Bounding an observable with 2-RDM conditions: 6 electrons in 5 orbitals of the singlet [CH]N=CO with its C3–O bond stretched to 2.90 Å

The singlet C₂H₃NO (SMILES [CH]N=CO, with its heavy atoms numbered from the left), with its C3–O bond stretched from 1.36 to 2.90 Å. Bond lengths in Å: C3–H6 1.08. We keep 6 electrons in 5 localized RHF/6-31G* orbitals, and freeze the other 24. Filled in the mean field: 1 = sp(O), 2 = σ(C3–H6), 3 = σ(C3–O). Empty: 4 = σ*(C3–O), 5 = σ*(C3–H6).

H = Σ h_pq E_pq + ½ Σ (pq|rs)(E_pq E_rs − δ_qr E_ps), where E_pq = a_p†a_q + b_p†b_q, and a and b annihilate up and down electrons. Our bounds are for this finite model, defined by these rounded integrals, with h_pq = h_qp, (pq|rs) = (qp|rs) = (rs|pq) and all others zero. Repulsion integrals under 8 were replaced by their mean field. All energies are in millihartree.
h11 = −3060, h22 = −2389, h33 = −2282, h44 = −1984, h55 = −1438, h12 = −8, h13 = −82, h14 = 49, h23 = −35, h24 = −1, h25 = −129, h34 = 246, h35 = 59, h45 = −218
(11|11) = 870, (11|22) = 174, (11|33) = 517, (11|44) = 361, (11|55) = 174, (22|22) = 699, (22|33) = 272, (22|44) = 400, (22|55) = 635, (33|33) = 458, (33|44) = 395, (33|55) = 261, (44|44) = 469, (44|55) = 371, (55|55) = 642
(13|13) = 70, (14|14) = 38, (23|23) = 22, (24|24) = 35, (25|25) = 149, (34|34) = 170, (35|35) = 22, (45|45) = 26
(11|13) = −10, (11|23) = 23, (11|25) = 12, (11|34) = −220, (11|35) = −59, (11|45) = 47, (22|13) = 12, (22|14) = −11, (22|23) = −37, (22|24) = −28, (22|25) = 35, (22|34) = 129, (22|35) = 54, (22|45) = −31, (33|13) = 18, (33|14) = −14, (33|23) = 24, (33|24) = 15, (33|25) = 35, (33|34) = −91, (33|35) = −33, (33|45) = 26, (44|13) = 14, (44|14) = −14, (44|23) = 20, (44|24) = 13, (44|25) = 86, (44|34) = 47, (44|35) = −11, (44|45) = −8, (55|13) = 10, (55|14) = −9, (55|23) = −40, (55|24) = −24, (55|25) = −23, (55|34) = 110, (55|35) = 58, (55|45) = −30
(13|14) = −51, (13|15) = −13, (14|15) = 9, (23|24) = 24, (23|25) = 27, (23|45) = 14, (24|34) = 9, (24|45) = 21, (25|34) = 40, (25|35) = −21, (25|45) = −9, (34|35) = 34, (34|45) = −29

We want two-sided bounds on A = E52, the one-electron density matrix element between σ(C3–H6) and σ*(C3–H6), in the lowest singlet. Which conditions matter for it? The variational 2-RDM (two-electron reduced density matrix) lower bound, or bootstrap, is a semidefinite program. Its unknowns are the one- and two-body moments (expectation values), and it minimizes ⟨H⟩ under conditions that the true state meets. The moments that it finds, the minimizer, need not be those of any state. They can be taken real, and averaged over spin rotations. We start with the sum rules ⟨N⟩ = 6, ⟨E_pq N⟩ = 6⟨E_pq⟩ and ⟨S²⟩ = 0, and with ⟨O†O⟩ ≥ 0 for every O that removes two electrons (the P condition), adds two (Q) or moves one (G). To bound A, we minimize ⟨A⟩ or ⟨−A⟩ instead, with the ceiling ⟨H⟩ ≤ −9865.18, which is just above the energy of the trial state. At each step we try further conditions, going on to larger ones, up to a limit, if none gains much. We shortlist them by their results, and from that list keep the cheapest that narrows the range at least three quarters as much as the best. Tables also give the gain in the energy bound.

For orbital 1, say, α1 = a1†a1, β1 = b1†b1, α1′ = 1 − α1, n1 = E11, m1 = 2 − n1, S1 is its spin, and z1, s1 and d1 project on zero, single and double occupation. A configuration lists the number of electrons in each orbital. We compare with a trial state, here the lowest singlet eigenvector, at −9865.185. Its main configurations, with their weights rounded down, are 22200 78.8%, 22020 13.6%, 22110 3.3%, 22011 2.3%, 20202 0.50%, 22101 0.32%. Numbers are computed in floating point unless they are called proved. Proved bounds are rounded outwards. Unproved energies and gains can be off by 1 in their last digit, as we round them so that they add up. Working uses the printed numbers, an expectation value given without working uses the unrounded moments, and a 0 may be a small number rounded.

The trial state has ⟨A⟩ = −0.0448. Adding λA to H, made Hermitian, would change its energy by λ⟨A⟩ − ½χλ² to second order, with χ = 0.838 per hartree. So actual states with a small extra energy g can shift ⟨A⟩ by about √(2χg). P, Q and G bound the energy by −9866.024, which is g = 0.844 below the ceiling, and that suggests a range of ±0.0376. Diagonalizing H + λA for all λ shows that actual singlet states within that g shift it by −0.0375 and +0.0377 at most.

Step 1. The range is −0.0803 to −0.0047, a width of 0.0756. We always look at the end that is further from the trial state's value. Here that is the upper end, the minimizer of ⟨−A⟩. We show a few of the moments, rounded, in units of 10⁻⁴. We mostly pick ones that differ a lot from the trial state's, or that A or a test below depends on.
moment | meaning | trial state | minimizer
m3 | holes in σ(C3–O) | 3682 | 3576
n4 | electrons in σ*(C3–O) | 3419 | 3307
m2n4 | holes in σ(C3–H6) times electrons in σ*(C3–O) | 122 | 187
m2n5 | holes in σ(C3–H6) times electrons in σ*(C3–H6) | 302 | 310
E52 | an electron from σ(C3–H6) to σ*(C3–H6) | −448 | −47
E42² | a pair from σ(C3–H6) to σ*(C3–O) | −230 | −572
E52m2 | an electron from σ(C3–H6) to σ*(C3–H6), times holes in σ(C3–H6) | 47 | 13
Against the trial state, the minimizer changes the terms of H that move no electrons by −3.42. Among the others, it saves most on moving a pair from σ(C3–H6) to σ*(C3–O) (−1.20), then two electrons from σ(C3–H6) and σ(C3–O) to σ*(C3–O) and σ*(C3–H6) (−0.61), then an electron from σ(C3–H6) to σ(C3–O) (−0.54).

In the first two steps we search separately for broken equations ⟨[H, E_pq]⟩ = 0, and may reserve a numbered test for one of them, even if other kinds of test promise more. To find the other numbered tests, we scan thousands of simple inequalities at the minimizer, and pick a few that it breaks, favouring short ones with a large estimated gain. For contrast, we sometimes add one that it meets.

(1) An eigenstate's energy doesn't change to first order when σ*(C3–H6) is rotated into σ(C3–H6), so ⟨[H, E25]⟩ = 0. We write out the commutator's largest terms, with the moments as plain numbers, and add the others last.
⟨[H, E25]⟩ = ⟨−151 n4 + 70 m3 − 146 E43 + 58 E52² − 1163 E52 + 75.5 n4n5 − 15 E54m3 + …⟩ = −151(0.3307) + 70(0.3576) − 146(0.1199) + 58(−0.1568) − 1163(−0.0047) + 75.5(0.0385) − 15(0.185) + 2.9 ≈ −43.01, which is impossible.

Erdahl's T1 condition is ⟨O†O + OO†⟩ ≥ 0 for any sum O of products of three annihilators. The three-body terms cancel.
(2) This tests the amplitude for moving a pair from σ*(C3–O) to σ*(C3–H6) with the T1 operators u = a2a5b5, v = b2a4a5 and w = a2a4b4, writing (u,v) for ⟨u†v + vu†⟩.
(u,u) = ⟨α2α5β5 + α2′α5′β5′⟩ = ⟨½ m2 + d5 − ½ m2n5⟩ = ½(183) + 86 − ½(310) = 22.5
(v,v) = ⟨β2α4α5 + β2′α4′α5′⟩ = ⟨½ m2 − ¼ m2n4 − ¼ m2n5 + ¼ n4n5 − ⅓ S2·S4 − ⅓ S2·S5 + ⅓ S4·S5⟩ = ½(183) − ¼(187) − ¼(310) + ¼(385) − ⅓(5) − ⅓(−18) + ⅓(−178) = 8.5
(w,w) = ⟨α2α4β4 + α2′α4′β4′⟩ = ⟨½ m2 + d4 − ½ m2n4⟩ = ½(183) + 1377 − ½(187) = 1375
(u,v) = ⟨a2†b5†b2a4⟩ = ⟨−⅙ E54m2 + ⅓ E52E24⟩ = −⅙(10) + ⅓(40) ≈ 11.7
(u,w) = ⟨a5†b5†b4a4⟩ = ⟨½ E54²⟩ = ½(286) = 143
(v,w) = ⟨−a5†b2†b4a2⟩ = ⟨⅙ E54m2 − ⅓ E52E24⟩ = ⅙(10) − ⅓(40) ≈ −11.7
For O = 9u − 9v − w, (O,O) = 81(22.5) + 81(8.5) + 1375 − 162(11.7) − 18(143) + 18(−11.7) = −794, which is impossible. The trial state gives 362.

T2 is like T1, but for products of a creator followed by two annihilators. Three sets in braces give the orbitals for each of O's three factors. We can ask that a few orbitals have a positive reduced density matrix, with only the electron numbers and spins that the other orbitals can complete. Its higher moments are new unknowns, shared with any other condition on those orbitals. The Brillouin conditions are ⟨[H, E_pq]⟩ = 0, which holds in any eigenstate.
A condition's cost is its number of Lagrange multipliers: one for an equation or inequality, and r(r + 1)/2 for each spin block with r rows, which makes 1000 for P, Q and G.
To search for good orbitals for a type of condition, we estimate the gains of many choices for the end that we look at, solve with up to three of the most promising, and list the best for that end. Other candidates may just take the orbitals of a numbered test. In all we solve with 10 conditions, and list 6.
condition | cost | energy gain | least ⟨A⟩ | greatest ⟨A⟩ | width
(1) alone | 1 | 0.000 | −0.0530 | −0.0325 | 0.0205
(2) alone | 1 | 0.017 | −0.0803 | −0.0057 | 0.0746
Brillouin conditions | 10 | 0.000 | −0.0498 | −0.0366 | 0.0132
density matrix of {1,2} | 15 | 0.000 | −0.0803 | −0.0047 | 0.0756
T1 on {2}{5}{2,3,4,5} | 24 | 0.042 | −0.0799 | −0.0063 | 0.0736
T2 on {2,3}†{2}{4,5} | 46 | 0.037 | −0.0800 | −0.0061 | 0.0739
The Brillouin conditions close 0% of the energy gap, but 83% of the range. We keep (1) alone.

Step 2. We look at the upper end, the minimizer of ⟨−A⟩.
moment | meaning | trial state | minimizer
n4 | electrons in σ*(C3–O) | 3419 | 3094
m2n4 | holes in σ(C3–H6) times electrons in σ*(C3–O) | 122 | 228
E42 | an electron from σ(C3–H6) to σ*(C3–O) | −171 | 201
E52 | an electron from σ(C3–H6) to σ*(C3–H6) | −448 | −325
E42² | a pair from σ(C3–H6) to σ*(C3–O) | −230 | −668

(3) An eigenstate's energy doesn't change to first order when σ*(C3–O) is rotated into σ(C3–H6), so ⟨[H, E24]⟩ = 0.
⟨[H, E24]⟩ = ⟨−610 E42 + 30 m3 + 128 n4E54 − 15 m3n4 − 35 E54m3 + 65 E42E53 + 56 E52E43 + …⟩ = −610(0.0201) + 30(0.337) + 128(0.0774) − 15(0.5882) − 35(0.1794) + 65(0.0765) + 56(−0.0872) + (−9.44) ≈ −16.7, which is impossible.

(4) This tests the amplitude for moving a pair from σ*(C3–O) to σ*(C3–H6) with the T1 operators u = a2a5b5, v = b2a4a5 and w = a2a4b4.
(u,u) = ⟨α2α5β5 + α2′α5′β5′⟩ = ⟨½ m2 + d5 − ½ m2n5⟩ = ½(187) + 84 − ½(312) = 21.5
(v,v) = ⟨β2α4α5 + β2′α4′α5′⟩ = ⟨½ m2 − ¼ m2n4 − ¼ m2n5 + ¼ n4n5 − ⅓ S2·S4 − ⅓ S2·S5 + ⅓ S4·S5⟩ = ½(187) − ¼(228) − ¼(312) + ¼(431) − ⅓(1) − ⅓(−25) + ⅓(−175) ≈ 15.9
(w,w) = ⟨α2α4β4 + α2′α4′β4′⟩ = ⟨½ m2 + d4 − ½ m2n4⟩ = ½(187) + 1305 − ½(228) = 1284.5
(u,v) = ⟨a2†b5†b2a4⟩ = ⟨−⅙ E54m2 + ⅓ E52E24⟩ = −⅙(0) + ⅓(41) ≈ 13.7
(u,w) = ⟨a5†b5†b4a4⟩ = ⟨½ E54²⟩ = ½(286) = 143
(v,w) = ⟨−a5†b2†b4a2⟩ = ⟨⅙ E54m2 − ⅓ E52E24⟩ = ⅙(0) − ⅓(41) ≈ −13.7
For O = 8u − 6v − w, (O,O) = 64(21.5) + 36(15.9) + 1284.5 − 96(13.7) − 16(143) + 12(−13.7) ≈ −535, which is impossible. The trial state gives 318.

(5) W = 8 S2·S5 + 3 S2·S3 vanishes unless σ(C3–H6) has an unpaired electron. If only orbital 5 has one too, W ≥ −6, and if only 3 has, W ≥ −9/4. If both have, W is 11/4 in the quartet and −25/4 or ¾ in the doublets. So W ≥ −(25/4) s2.
⟨(25/4) s2 + 8 S2·S5 + 3 S2·S3⟩ = (25/4)(38) + 8(−25) + 3(−4) = 25.5, so it holds. The trial state gives 95.

Braces limit O to some orbitals. Doublet or quartet limits O to that spin. A triangle inequality says that the probabilities of an occupation pattern on three spin orbitals and of its opposite have a nonnegative sum.
We solve with 14 conditions, and list 9.
condition | cost | energy gain | least ⟨A⟩ | greatest ⟨A⟩ | width
(5) alone | 1 | 0.000 | −0.0530 | −0.0325 | 0.0205
(3) alone | 1 | 0.000 | −0.0514 | −0.0342 | 0.0172
Brillouin conditions | 10 | 0.000 | −0.0498 | −0.0366 | 0.0132
T1 on {2}{4,5}{4,5} | 11 | 0.024 | −0.0530 | −0.0328 | 0.0202
quartet T2 on {2,3,5} | 45 | 0.074 | −0.0527 | −0.0343 | 0.0184
(4) for every choice of orbitals | 60 | 0.015 | −0.0530 | −0.0328 | 0.0202
density matrix of {2,3,5} | 91 | 0.322 | −0.0518 | −0.0367 | 0.0151
T1 on {2,4}{2,4,5}{3,4,5} | 146 | 0.576 | −0.0500 | −0.0394 | 0.0106
all triangle inequalities | 240 | 0.000 | −0.0530 | −0.0325 | 0.0205
We keep T1 on {2,4}{2,4,5}{3,4,5}.

Step 3. We look at the upper end, the minimizer of ⟨−A⟩.
moment | meaning | trial state | minimizer
m3 | holes in σ(C3–O) | 3682 | 3521
n4 | electrons in σ*(C3–O) | 3419 | 3249
E52 | an electron from σ(C3–H6) to σ*(C3–H6) | −448 | −394
E43E53 | electrons from σ(C3–O) to σ*(C3–O) and from σ(C3–O) to σ*(C3–H6) | −1923 | −1952
E52E53 | electrons from σ(C3–H6) to σ*(C3–H6) and from σ(C3–O) to σ*(C3–H6) | 285 | 329

The stability condition is ⟨[O†, [H, O]]⟩ ≥ 0 for every combination O of the E_pq, which keeps N and S and so can't lower the energy.
We solve with 9 conditions, and list 5.
condition | cost | energy gain | least ⟨A⟩ | greatest ⟨A⟩ | width
Brillouin conditions | 10 | 0.004 | −0.0479 | −0.0416 | 0.0063
T1 on {1,2,3} | 37 | 0.000 | −0.0500 | −0.0394 | 0.0106
density matrix of {2,3,5} | 91 | 0.048 | −0.0496 | −0.0400 | 0.0096
all triangle inequalities | 240 | 0.000 | −0.0500 | −0.0394 | 0.0106
stability condition | 325 | 0.000 | −0.0500 | −0.0394 | 0.0106
We keep the Brillouin conditions.

Step 4. We look at the upper end, the minimizer of ⟨−A⟩.
moment | meaning | trial state | minimizer
m3 | holes in σ(C3–O) | 3682 | 3442
n4 | electrons in σ*(C3–O) | 3419 | 3184
m2n4 | holes in σ(C3–H6) times electrons in σ*(C3–O) | 122 | 142
E52 | an electron from σ(C3–H6) to σ*(C3–H6) | −448 | −416
E52E53 | electrons from σ(C3–H6) to σ*(C3–H6) and from σ(C3–O) to σ*(C3–H6) | 285 | 355

(6) This tests the amplitude for moving two electrons from σ(C3–O) to σ*(C3–O) and σ*(C3–H6) with the T1 operators u = a2b4a5, v = a2b3a5 and w = a2a3b3.
(u,u) = ⟨α2β4α5 + α2′β4′α5′⟩ = ⟨½ m2 − ¼ m2n4 − ¼ m2n5 + ¼ n4n5 − ⅓ S2·S4 + ⅓ S2·S5 − ⅓ S4·S5⟩ = 114
(v,v) = ⟨α2β3α5 + α2′β3′α5′⟩ = ⟨½ n5 + ¼ m2m3 − ¼ m2n5 − ¼ m3n5 − ⅓ S2·S3 + ⅓ S2·S5 − ⅓ S3·S5⟩ = 27
(w,w) = ⟨α2α3β3 + α2′α3′β3′⟩ = ⟨1 − ½ m2 − m3 + z3 + ½ m2m3⟩ = 8056
(u,v) = ⟨−b4†b3α2′ + b4†b3α5⟩ = ⟨−⅓ E43m2 + ⅓ E43n5 + ⅙ E42E23 + ⅙ E53E45⟩ = −46
(u,w) = ⟨−a5†b4†b3a3⟩ = ⟨−½ E43E53⟩ = 955
(v,w) = ⟨−a5†a3 + a5†a3α2′ + a5†a3β3′⟩ = ⟨−½ E53 + ½ E53m3 + ⅙ E53m2 + ⅙ E52E23⟩ = −348
For O = 10u + 4v − w, (O,O) = 100(114) + 16(27) + 8056 + 80(−46) − 20(955) − 8(−348) = −108, which is impossible. The trial state gives 171.

We solve with 8 conditions, and list 5.
condition | cost | energy gain | least ⟨A⟩ | greatest ⟨A⟩ | width
(6) alone | 1 | 0.000 | −0.0479 | −0.0417 | 0.0062
quartet T1 | 55 | 0.000 | −0.0479 | −0.0416 | 0.0063
(6) for every choice of orbitals | 120 | 0.000 | −0.0479 | −0.0417 | 0.0062
T2 on {2,4,5}†{2,4}{4,5} | 276 | 0.008 | −0.0478 | −0.0417 | 0.0061
quartet T2 on {2,3,4,5} | 300 | 0.121 | −0.0471 | −0.0427 | 0.0044
We keep quartet T2 on {2,3,4,5}.

Step 5. We look at the lower end, the minimizer of ⟨A⟩. The unit is now 10⁻⁵.
moment | meaning | trial state | minimizer
m3 | holes in σ(C3–O) | 36822 | 38579
n4 | electrons in σ*(C3–O) | 34192 | 35918
E52 | an electron from σ(C3–H6) to σ*(C3–H6) | −4485 | −4709
E54 | an electron from σ*(C3–O) to σ*(C3–H6) | 10023 | 10432
E43² | a pair from σ(C3–O) to σ*(C3–O) | −66200 | −67517

T2′ extends T2 by letting each of its two squares add its own single annihilators, on any of the same orbitals, to O.
We solve with 11 conditions, and list 4.
condition | cost | energy gain | least ⟨A⟩ | greatest ⟨A⟩ | width
quartet T2 on {1,2,3} | 45 | 0.000 | −0.0471 | −0.0427 | 0.0044
T2′ on {1,2} | 81 | 0.000 | −0.0471 | −0.0427 | 0.0044
T2 on {1,2,3} | 423 | 0.000 | −0.0471 | −0.0427 | 0.0044
density matrix of {2,3,4,5} | 475 | 0.131 | −0.0455 | −0.0442 | 0.0013
We keep the density matrix of {2,3,4,5}.

For comparison, we add whole conditions to P, Q and G in place of ours.
condition | cost | energy gap | width | width with the Brillouin conditions too
all of T1 | 875 | 0.078 | 0.0235 | 0.0034
all of T2′ | 10455 | 0.000 | 0.0059 | 0.0008

For the conditions that we kept, the Lagrange multipliers write A and −A as constants plus terms with nonnegative expectation values (sum-of-squares certificates, too long to print). Rounding them and the trial state, checking in exact arithmetic and rounding the result outwards proves −0.0455 ≤ ⟨A⟩ ≤ −0.0442.